3-state Potts model on the Cairo pentagonal lattice, with J₁, J₂, J₃, J₄ and J₆

The infinite Cairo pentagonal lattice has sites (0,0), (4,4) of type A and (1,−3), (−3,−1), (3,1), (−1,3) of type B, repeated with periods (8,0) and (0,8), with metric R² = x² + y². Each site has one of 3 colours s, and H = Σ J δ(sᵢ, sⱼ), counting each pair once, with couplings labelled by symmetry class.

class | R² | example | pairs per site
1 | 8 | (5,−1) to (3,1), B–B | 1/3
2 | 10 | (0,0) to (3,1), A–B | 4/3
3 | 20 | (3,1) to (−1,3), B–B | 4/3
4 | 26 | (0,0) to (1,5), A–B | 4/3
6 | 40 | (−3,−1) to (3,1), B–B | 2/3

Bound the ground-state energy per site, E₀, for (J₁, J₂, J₃, J₄, J₆) = (−10, −2, 1, 3, 2), (6, −1, 1, −3, −1), (20, −17, 10, −8, −1) and (6, −4, 3, 3, 7).

With spatial averages P = ⟨δ(sᵢ, sⱼ)⟩, the energy per site is E = (1/3)J₁P₁ + (4/3)J₂P₂ + (4/3)J₃P₃ + (4/3)J₄P₄ + (2/3)J₆P₆. An inequality that holds in every state of a small cluster can be averaged over all the cluster's symmetry images. That makes it a linear constraint on these moments in any configuration, periodic or not. Below, a, b, c, … are the values on a cluster's sites, in order, and brackets give the classes of their pairs. Each step adds a constraint that the last optimum violates, and minimizes E again. The steps were picked from a wider search, with the final certificate known.

For (−10, −2, 1, 3, 2), E = −(10/3)P₁ − (8/3)P₂ + (4/3)P₃ + 4P₄ + (4/3)P₆. Term by term, E ≥ −6 at the moments (P₁, P₂, P₃, P₄, P₆) = (1, 1, 0, 0, 0).
On the triangle a (5,−1), b (0,0), c (3,1) [ac in class 1; bc in 2; ab in 4], weights 1, 1, −1 give ⟨Σ N²⟩ = 3 − 2P₁ − 2P₂ + 2P₄ ≥ 1, or L₁ = 1 − P₁ − P₂ + P₄ ≥ 0. Here N is the total weight of the sites of one colour, and 3 integers with a given sum have the least Σ N² when as equal as possible. It was −1 at the last optimum; now linear programming gives E ≥ −10/3 at (1, 0, 0, 0, 0).
On the square a (1,−3), b (−3,−1), c (3,1), d (−1,3) [ab, ac, bd, cd in 3; ad, bc in 6], unit weights give ⟨Σ N²⟩ = 4 + 8P₃ + 4P₆ ≥ 4+1+1, or L₂ = −1 + 4P₃ + 2P₆ ≥ 0. It was −1; now E ≥ −3 at (1, 0, 1/4, 0, 0).
On a (1,−3), b (0,0), c (3,1), d (−1,3) [ab, bc, bd in 2; ac, cd in 3; ad in 6], unit weights give ⟨Σ N²⟩ = 4 + 6P₂ + 4P₃ + 2P₆ ≥ 4+1+1, or L₃ = −1 + 3P₂ + 2P₃ + P₆ ≥ 0. It was −1/2; now E ≥ −26/9 at (5/6, 1/6, 1/4, 0, 0).
On the centred square a (1,−3), b (−3,−1), c (0,0), d (3,1), e (−1,3) [ac, bc, cd, ce in 2; ab, ad, be, de in 3; ae, bd in 6], unit weights give ⟨Σ N²⟩ = 5 + 8P₂ + 8P₃ + 4P₆ ≥ 4+4+1, or L₄ = −1 + 2P₂ + 2P₃ + P₆ ≥ 0. It was −1/6; now E ≥ −17/6 at (3/4, 1/4, 1/4, 0, 0).
The certificate is E + 17/6 = (10/3)L₁ + (1/6)L₂ + (1/3)L₄ + (2/3)P₄ + (2/3)P₆, in which no term is negative. From above, a search of periodic cells suggests colour 1 at (7,−5), (9,−3), (−3,−1), (−5,1), (−1,3), (1,5), (5,7), (3,9); colour 2 at (4,−4), (1,−3), (0,0), (8,0), (7,3), (4,4), (−3,7), (−5,9); otherwise colour 3, with periods (16,0), (0,16) (24-site cell). Per cell 6 of 8, 8 of 32, 8 of 32, 0 of 32 and 0 of 16 pairs are alike, which matches the optimum, so E₀ = −17/6.
Relative to the ordering energy (a uniformly random configuration’s energy minus this one’s), 2/9 + 17/6 = 55/18, the gap went 104%, 16%, 5.5%, 1.8%, 0, and dropping one constraint reopens it to 93% (L₁), 5.5% (L₂) or 1.8% (L₄). For general couplings the multipliers are −J₁/3 on L₁, (J₁ − 4J₂ + 4J₃)/12 on L₂, (4J₂ − J₁)/6 on L₄, (J₁ + 4J₄)/3 on P₄ and (2J₆ − 2J₃)/3 on P₆. Varying J₂ alone, the proof holds for −5/2 ≤ J₂ ≤ −3/2. Above −3/2 the structure is beaten by colour 1 where x + y ≡ 2, 6, 12 mod 16; colour 2 for 0, 8; otherwise colour 3 (12-site cell), with moments (1, 0, 1/2, 0, 0).

For (6, −1, 1, −3, −1), E = 2P₁ − (4/3)P₂ + (4/3)P₃ − 4P₄ − (2/3)P₆. With L₁ to L₄, E ≥ −6 at (0, 1, 0, 1, 1).
On the sites of L₁, weights 1, −1, 1 give ⟨Σ N²⟩ = 3 + 2P₁ − 2P₂ − 2P₄ ≥ 1, or L₅ = 1 + P₁ − P₂ − P₄ ≥ 0. It was −1; now E ≥ −14/3 at (0, 0, 0, 1, 1).
On a (0,0), b (5,−1), c (4,4), d (−1,3) [da in 2; ab, bc, cd in 4], one of a = b, b = c, c = d, d ≠ a must fail. Their failure rates obey 3(1 − P₄) + (P₂) ≥ 1, or L₆ = 2 + P₂ − 3P₄ ≥ 0. It was −1; now E ≥ −4 at (0, 1/4, 0, 3/4, 1).
On a (0,0), b (1,5), c (7,3), d (5,−1) [cd in 3; ab, da in 4; bc in 6], one of a = b, b = c, c ≠ d, d = a must fail. Their failure rates obey 2(1 − P₄) + (1 − P₆) + (P₃) ≥ 1, or L₇ = 2 + P₃ − 2P₄ − P₆ ≥ 0. It was −1/2; now E ≥ −11/3 at (0, 1/4, 0, 3/4, 1/2).
On a (0,0), b (3,1), c (−1,3), d (1,5) [cd in 1; ab, ac in 2; bc, bd in 3; ad in 4], weights −1, 1, 1, 1 give ⟨Σ N²⟩ = 4 + 2P₁ − 4P₂ + 4P₃ − 2P₄ ≥ 1+1, or L₈ = 1 + P₁ − 2P₂ + 2P₃ − P₄ ≥ 0. It was −1/4; now E ≥ −43/12 at (0, 1/4, 1/8, 3/4, 5/8).
On a (1,−3), b (0,0), c (−5,1), d (3,1), e (−1,3), f (1,5) [ef in 1; ab, bd, be in 2; ad, ce, de, df in 3; bc, bf in 4; ae in 6; ac, cf in a further class 7, with R² = 52; af, cd in a further class 9, with R² = 64], weights −1, −1, 1, 1, 1, 1 give ⟨Σ N²⟩ = 6 + 2P₁ − 2P₂ + 4P₃ − 4P₄ − 2P₆ ≥ 1+1, or L₉ = 2 + P₁ − P₂ + 2P₃ − 2P₄ − P₆ ≥ 0. It was −1/8; now E ≥ −7/2 at (0, 1/4, 1/8, 3/4, 1/2).
The certificate is E + 7/2 = (7/6)L₅ + (1/2)L₆ + (2/3)L₉ + (1/6)P₁. Take colour 1 at (5,−1), (−1,3), (4,4), (9,5), (3,9); colour 2 at (7,−5), (−4,−4), (1,−3), (−5,1), (−3,7); otherwise colour 3, with periods (16,0), (0,16) (24-site cell). Per cell 0 of 8, 8 of 32, 8 of 32, 24 of 32 and 12 of 16 pairs are alike, and the moments are (0, 1/4, 1/4, 3/4, 3/4), so E₀ = −7/2.
Relative to the ordering energy, −8/9 + 7/2 = 47/18, the gap went 96%, 45%, 19%, 6.4%, 3.2%, 0, and dropping one constraint reopens it to 45% (L₅), 11% (L₆) or 3.2% (L₉). The simpler choice of colour 1 where y ≡ 0, 4, 5, 9, 19, 23 mod 24; colour 2 for 3, 7, 8, 12, 13, 17; otherwise colour 3 (18-site cell) has moments (0, 1/4, 1/4, 3/4, 0), so the certificate's nonzero term is L₉ = 3/4, and it lies (2/3)·(3/4) = 1/2 above the lower bound.

For (20, −17, 10, −8, −1), E = (20/3)P₁ − (68/3)P₂ + (40/3)P₃ − (32/3)P₄ − (2/3)P₆. With L₁ to L₉, E ≥ −61/3 at (1, 1, 1/2, 1, 1/2).
On (0,0), (3,1), (−1,3) [ab, ac in 2; bc in 3], weights −1, 1, 1 give ⟨Σ N²⟩ = 3 − 4P₂ + 2P₃ ≥ 1, or L₁₀ = 1 − 2P₂ + P₃ ≥ 0. It was −1/2; now E ≥ −454/27 at (5/9, 2/3, 1/3, 8/9, 5/9).
On (0,0), (3,1), (1,5) [ab in 2; bc in 3; ac in 4], weights −1, 1, 1 give ⟨Σ N²⟩ = 3 − 2P₂ + 2P₃ − 2P₄ ≥ 1, or L₁₁ = 1 − P₂ + P₃ − P₄ ≥ 0. It was −2/9; now E ≥ −146/9 at (1/3, 2/3, 1/3, 2/3, 1).
On the sites of L₉, weights −1, −2, 1, 1, 2, 1 give ⟨Σ N²⟩ = 12 + 4P₁ − 8P₂ + 8P₃ − 8P₄ − 4P₆ ≥ 1+1, or L₁₂ = 5 + 2P₁ − 4P₂ + 4P₃ − 4P₄ − 2P₆ ≥ 0. It was −1/3; now E ≥ −145/9 at (1/3, 2/3, 1/3, 2/3, 5/6).
On a (1,−3), b (5,−1), c (0,0), d (3,1), e (−1,3), f (7,3), g (4,4), k (1,5), with [ab] for δ(a, b), add these lines, whose means follow the arrows:
  2([bd] + [ek]) → 4P₁
  −([ac] + [ce] + [fg] + [gk]) − 2([cd] + [dg]) → −8P₂
  2([ab] + [bf] + [de] + [dk]) → 8P₃
  −2([bc] + [bg] + [ck] + [eg]) → −8P₄
  −([ae] + [fk]) → −2P₆
Over 3⁸ states the least sum is −8, so L₁₃ = 4 + 2P₁ − 4P₂ + 4P₃ − 4P₄ − P₆ ≥ 0. It was −1/6; now E ≥ −16 at (1/3, 2/3, 1/3, 2/3, 2/3).
The certificate is E + 16 = 4L₅ + (4/3)L₈ + (16/3)L₁₀ + (8/3)L₁₁ + (2/3)L₁₃. Take colour 1 where y ≡ 3, 21 mod 24; colour 2 for 9, 15; otherwise colour 3 (18-site cell). Per cell 2 of 6, 16 of 24, 8 of 24, 16 of 24 and 8 of 12 pairs are alike, which matches the optimum, so E₀ = −16.
Relative to the ordering energy, −14/3 + 16 = 34/3, the gap went 38%, 7.2%, 2.0%, 0.98%, 0, and dropping one constraint reopens it to 35% (L₅), 3.7% (L₈), 24% (L₁₀), 5.2% (L₁₁) or 0.98% (L₁₃). As P₆ = 2/3 + (2/3)L₅ + (4/3)L₈ − (2/3)L₁₀ + 2L₁₁ − L₁₃, any configuration within ε of E₀ has 2/3 − (3/2)ε ≤ P₆ ≤ 2/3 + ε.

For (6, −4, 3, 3, 7), E = 2P₁ − (16/3)P₂ + 4P₃ + 4P₄ + (14/3)P₆. With L₁ to L₁₃, E ≥ −7/3 at (0, 5/8, 1/4, 0, 0).
On (−3,−1), (0,0), (3,1) [ab, bc in 2; ac in 6], weights 1, −1, 1 give ⟨Σ N²⟩ = 3 − 4P₂ + 2P₆ ≥ 1, or L₁₄ = 1 − 2P₂ + P₆ ≥ 0. It was −1/4; now E ≥ −5/3 at (0, 7/12, 1/6, 0, 1/6).
The certificate is E + 5/3 = L₂ + (8/3)L₁₄ + 2P₁ + 4P₄. Take colour 1 where 7x − y ≡ 0, 4, 8, 18, 26, 28, 30, 38 mod 48; colour 2 for 2, 10, 12, 14, 22, 32, 36, 40; otherwise colour 3 (36-site cell). Per cell 0 of 12, 24 of 48, 12 of 48, 0 of 48 and 0 of 24 pairs are alike, and the moments are (0, 1/2, 1/4, 0, 0), so E₀ = −5/3.
Relative to the ordering energy, 28/9 + 5/3 = 43/9, the gap went 14%, 0, and dropping one constraint reopens it to 21% (L₂) or 14% (L₁₄). The simpler choice of colour 1 where 4x − y ≡ 0, 4, 5, 11, 17 mod 24; colour 2 for 1, 8, 12, 13, 15, 19; otherwise colour 3 (18-site cell) has moments (0, 5/8, 3/8, 0, 1/4), so the certificate's nonzero term is L₂ = 1, and it lies 1 above the lower bound.

The searches whose results were kept took 0.1 s, with candidate clusters and inequalities already listed.